Temple and Schur bounds for Mn₄ as a three-armed star

All 4 sites are Mn³⁺ (s = 2). H = Σ J Sᵢ·Sⱼ over 3 bonds (model values, cm⁻¹):
J = 24 on 1–2, 1–4
J = 18 on 1–3
Bound E(S), the lowest energy of total spin S, and find the ground state's spin.

Bounds are rounded outwards (lower ones down, upper ones up), and the squared elements w and the terms of Schur's sum are rounded up. Errors and differences come from the printed numbers.

With S(…) summing spins, H is H₀ = 24 S₁·S(2,3,4) plus V = −6 S₁·S₃. If S(2,4) and S(2,3,4) have spins a and b, H₀ has Kambe's levels ε = −12 b(b+1) + 12 S(S+1) − 72. Also −6 S₁·S₃ ≥ −6×2×2 = −24.

By Weyl, a sector's nth level is at least its nth ε − 24; ρ is this bound for n = 2. Its first Kambe state has ⟨H⟩ = η ≥ E, where each bond of V adds J × projection factors × the dot product of the groups it joins. V's squared elements w to other states follow from 6j symbols, and only nonzero ones are listed. Temple gives E ≥ η − Σw/(ρ − η) if η < ρ. The Schur complement gives E ≥ L if L < ρ and Σ w/(ε − 24 − L) ≤ η − L.

S = 4, 15 multiplets: (a, b) = (4, 6) at ε = −336, (3, 5) at −192, (4, 5) at −192, (2, 4) at −72, …
  η = −336 − 6×(1/3)×(−14) = −308, and ρ = −216.
  To (4, 5) at −192: w = 6²×208/99 < 75.64
  Temple: E ≥ −308 − 75.64/92 ≥ −308.823.
  Schur: L = −308.815 works, as 75.64/92.815 ≤ 0.815 ≤ 0.815.

S = 3, 17 multiplets: (a, b) = (3, 5) at ε = −288, (4, 5) at −288, (2, 4) at −168, (3, 4) at −168, …
  η = −288 − 6×(2/5)×(−12) = −259.2. The lowest ε is degenerate, so Weyl's E ≥ −312 stands.

S = 2, 16 multiplets: (a, b) = (2, 4) at ε = −240, (3, 4) at −240, (4, 4) at −240, (1, 3) at −144, …
  η = −240 − 6×(1/2)×(−10) = −210. The lowest ε is degenerate, so Weyl's E ≥ −264 stands.

Diagonalization certifies −308.58898 ≤ E(4) ≤ −308.58897. Errors from that upper end, relative to η − E ≈ −308 + 308.58897 = 0.58897, with Schur and Ritz keeping the lowest Kambe states exactly:
  Weyl: ≥ −360 (8729%)
  Temple: ≥ −308.823 (40%)
  1 state: ≥ −308.815 (38%), ≤ −308 (100%)
  3 states: ≥ −308.58952 (0.093%), ≤ −308.5845 (0.76%)
  6 states: ≥ −308.58898 (<0.01%), ≤ −308.58895 (<0.01%)

For other spins Weyl gives E(5) ≥ −240 from (4, 6), E(1) ≥ −216 from (1, 3), E(0) ≥ −168 from (0, 2), and no less for the rest. That leaves S = 3 and 4 open. With every sector diagonalized, E(4) ≤ −308.58897 and any other spin has E ≥ −269.9319, so 4 is lowest, by at least 38.65707 cm⁻¹.